Building the Kantorovich potential of six electrons on 13 sites of a triangular lattice

A finite lattice model has six electrons, at most one per site. Along two unit vectors at 60°, the sites are A (1,0), B (2,0), C (1,1), D (2,1), E (3,1), F (4,1), G (0,2), H (1,2), J (2,2), K (3,2), L (0,3), M (1,3), P (2,3):

  A B
   C D E F
  G H J K
   L M P

The gate-screened pair energy 100(1/r − 1/√(r² + 36)) is rounded to w = 84, 42, 34, 23, 18, 14, 13 at squared distances r² = 1, 3, 4, 7, 9, 12, 13. The mean occupations are ρ = A 0.7, B 0.3, C 0.3, D 0.2, E 0.7, F 0.6, G 0.2, H 0.3, J 0.7, K 0.5, L 0.4, M 0.7, P 0.4. A plan is a mixture of configurations (lists of occupied sites) with these means, and V is the least mean repulsion of any plan. No quantum state with these occupations has less.

The pair energies are
   B  C  D  E  F  G  H  J  K  L  M  P
A 84 84 42 23 13 42 34 23 14 23 18 13
B    84 84 42 23 34 42 34 23 23 23 18
C       84 34 18 84 84 42 23 42 34 23
D          84 34 42 84 84 42 34 42 34
E             84 23 42 84 84 23 34 42
F                13 23 42 84 14 23 34
G                   84 34 18 84 42 23
H                      84 34 84 84 42
J                         84 42 84 84
K                            23 42 84
L                               84 34
M                                  84

Given any potential u on the sites, call a configuration's repulsion minus its sum of u its net energy. If c is the lowest of the 1716 net energies, averaging gives V ≥ c + Σ u_i ρ_i. Start from the Hartree potential Σ_{j≠i} w_ij ρ_j, rounded: u = A 151, B 231, C 268, D 329, E 274, F 203, G 227, H 323, J 323, K 286, L 222, M 256, P 268. The lowest is BDGHKP, with c = 688 − 231 − 329 − 227 − 323 − 286 − 268 = −976, so V ≥ −976 + 1521.4 = 545.4.

If every lowest configuration has at most k electrons in a set S, but ρ(S) > k, raising u on S by δ gains δ(ρ(S) − k), until a fuller configuration ties. Each step scans many sets for an S with a large gain. It lists the configurations that are lowest, then one that ties with them soonest and its present net energy.
1. S = ADEHJM has ρ = 3.3 but gets 2 from BDGHKP. ADHKLP has 3 there, at 621 − 151 − 329 − 323 − 286 − 222 − 268 = −958, so δ = 18. Now u = (169, 231, 268, 347, 292, 203, 227, 341, 341, 286, 222, 274, 268), c = −1012, V ≥ 568.8.
2. S = ABEFJKLMP has ρ = 5 but gets at most 4 from ADHKLP, BDGHKP. ADFJLP has 5 there, at 550 − 169 − 347 − 203 − 341 − 222 − 268 = −1000, so δ = 12. Now u = (181, 243, 268, 347, 304, 215, 227, 341, 353, 298, 234, 286, 280), c = −1060, V ≥ 580.8.
3. S = ABCEFJM has ρ = 4 but gets at most 3 from ADFJLP, ADHKLP, BEHKLP. BCFJLP has 4 there, at 557 − 243 − 268 − 215 − 353 − 234 − 280 = −1036, so δ = 24. Now u = (205, 267, 292, 347, 328, 239, 227, 341, 377, 298, 234, 310, 280), c = −1132, V ≥ 604.8.
4. S = ACEFGHJKLMP has ρ = 5.5 but gets 5 from ADFJLP, BCFJLP. ACEFJM has 6 there, at 640 − 205 − 292 − 328 − 239 − 377 − 310 = −1111, so δ = 21. Now u = (226, 267, 313, 347, 349, 260, 248, 362, 398, 319, 255, 331, 301), c = −1237, V ≥ 615.3.
5. S = KLM has ρ = 1.6 but gets 1 from ACEFJM, ADFJLP, BCFJLP. ACEHKM has 2 there, at 668 − 226 − 313 − 349 − 362 − 319 − 331 = −1232, so δ = 5. Now u = (226, 267, 313, 347, 349, 260, 248, 362, 398, 324, 260, 336, 301), c = −1242, V ≥ 618.3.
6. S = EFGKL has ρ = 2.4 but gets 2 from ACEFJM, ACEHKM, ADFHKM, ADFJLP, BCEHKM, BCFJLP. BEFGJM has 3 there, at 619 − 267 − 349 − 260 − 248 − 398 − 336 = −1239, so δ = 3. Now u = (226, 267, 313, 347, 352, 263, 251, 362, 398, 327, 263, 336, 301), c = −1248, V ≥ 619.5.
7. S = LM has ρ = 1.1 but gets 1 from ACEFJM, ACEHKM, ADFHKM, ADFJLP, BCEHKM, BCFJLP, BEFGJM, CEFJLP. CEFJLM has 2 there, at 684 − 313 − 352 − 263 − 398 − 263 − 336 = −1241, so δ = 7. Now u = (226, 267, 313, 347, 352, 263, 251, 362, 398, 327, 270, 343, 301), c = −1255, V ≥ 620.2.
8. S = JKMP has ρ = 2.3 but gets 2 from ACEFJM, ACEHKM, ADFHKM, ADFJLP, BCEHKM, BCFJLP, BEFGJM, CEFJLM, CEFJLP. BEGJKM has 3 there, at 685 − 267 − 352 − 251 − 398 − 327 − 343 = −1253, so δ = 2. Now u = (226, 267, 313, 347, 352, 263, 251, 362, 400, 329, 270, 345, 303), c = −1259, V ≥ 620.8.
9. S = AEFGHJKL has ρ = 4.1 but gets at most 4 from ACEFJM, ACEHKM, ADFHKM, ADFJLP, BCEHKM, BCFJLP, BEFGJM, BEGJKM, CEFJLM, CEFJLP. AEFGJM has 5 there, at 582 − 226 − 352 − 263 − 251 − 400 − 345 = −1255, so δ = 4. Now u = (230, 267, 313, 347, 356, 267, 255, 366, 404, 333, 274, 345, 303), c = −1275, V ≥ 621.2.
10. S = ABCFGKLMP has ρ = 4.1 but gets 4 from ACEFJM, ACEHKM, ADFHKM, ADFJLP, AEFGJM, BEFGJM, BEGJKM, CEFJLM, CEFJLP. BCFJLP has 5 there, at 557 − 267 − 313 − 267 − 404 − 274 − 303 = −1271, so δ = 4. Now u = (234, 271, 317, 347, 356, 271, 259, 366, 404, 337, 278, 349, 307), c = −1291, V ≥ 621.6.
11. S = ABEFKLMP has ρ = 4.3 but gets 4 from ACEFJM, ACEHKM, ADFHKM, ADFJLP, AEFGJM, BCFJLP, BEFGJM, BEGJKM, CEFJLM, CEFJLP. ABEHKM has 5 there, at 623 − 234 − 271 − 356 − 366 − 337 − 349 = −1290, so δ = 1. Now u = (235, 272, 317, 347, 357, 272, 259, 366, 404, 338, 279, 350, 308), c = −1295, V ≥ 621.9.
12. S = AEJKLMP has ρ = 4.1 but gets at most 4 from ABEHKM, ACEFJM, ACEHKM, ADFHKM, ADFJLP, AEFGJM, AEFHMP, BCEKLM, BCFJLP, BEFGJM, BEGJKM, CEFJLM, CEFJLP. ACEJKM has 5 there, at 707 − 235 − 317 − 357 − 404 − 338 − 350 = −1294, so δ = 1. Now u = (236, 272, 317, 347, 358, 272, 259, 366, 405, 339, 280, 351, 309), c = −1299, V ≥ 622.
13. S = FK has ρ = 1.1 but gets 1 from ABEHKM, ACEFJM, ACEHKM, ACEJKM, ADEKLM, ADFJLP, AEFGJM, AEFHMP, AEGJKM, BCEKLM, BEGJKM, CEFJLM, CEFJLP. ADFHKM has 2 there, at 613 − 236 − 347 − 272 − 366 − 339 − 351 = −1298, so δ = 1. Now u = (236, 272, 317, 347, 358, 273, 259, 366, 405, 340, 280, 351, 309), c = −1300, V ≥ 622.1.
14. S = ABCFGHJKLMP has ρ = 5.1 but gets at most 5 from ABEHKM, ACEFJM, ACEHKM, ACEJKM, ADEKLM, ADFHKM, ADFJLP, AEFGJM, AEFHMP, AEGJKM, BCEKLM, BEGJKM, CEFJLM, CEFJLP. BCFJLP has 6 there, at 557 − 272 − 317 − 273 − 405 − 280 − 309 = −1299, so δ = 1. Now u = (237, 273, 318, 347, 358, 274, 260, 367, 406, 341, 281, 352, 310), c = −1305, V ≥ 622.2.

No set is short now, yet the lowest configurations still can't be mixed into ρ. Maximizing over all potentials at once, a linear program, gives u = (237, 270, 307, 333, 355, 276, 249, 365, 412, 347, 285, 353, 311), c = −1304 and V ≥ 622.4. Its lowest configurations do yield a plan, which attains that bound:
probability | configuration | repulsion | sum of u
0.2 | ABEHKM | 623 | 1927
0.2 | ADFJLP | 550 | 1854
0.1 | ACEJKM | 707 | 2011
0.1 | AEFHMP | 593 | 1897
0.1 | AEGJKM | 649 | 1953
0.1 | BFGJKM | 603 | 1907
0.1 | CEFJLM | 684 | 1988
0.1 | CEFJLP | 642 | 1946
Hence V = 0.2·623 + 0.2·550 + 0.1·707 + 0.1·593 + 0.1·649 + 0.1·603 + 0.1·684 + 0.1·642 = 622.4, which is 138.79 below the mean field, Σ_{i<j} w_ij ρ_i ρ_j = 761.19. Relative to that 138.79, the gap was 55% initially, 13% after step 3, 1.6% after step 7, 0.36% after step 11 and 0.14% after step 14.

An error in the potential leaves the bound valid, at this price:
change | a lowest configuration | change in c | change in Σ u_i ρ_i | loss
u_A + 5 | ABEHKM | −5 | 3.5 | 1.5
u_A − 5 | BCFJLP | 0 | −3.5 | 3.5
u_M + 5 | ABEHKM | −5 | 3.5 | 1.5
u_M − 5 | ADFJLP | 0 | −3.5 | 3.5
u_L + 5 | ADFJLP | −5 | 2 | 3
u_L − 5 | ABEHKM | 0 | −2 | 2
u_C + 5 | ACEJKM | −5 | 1.5 | 3.5
u_C − 5 | ABEHKM | 0 | −1.5 | 1.5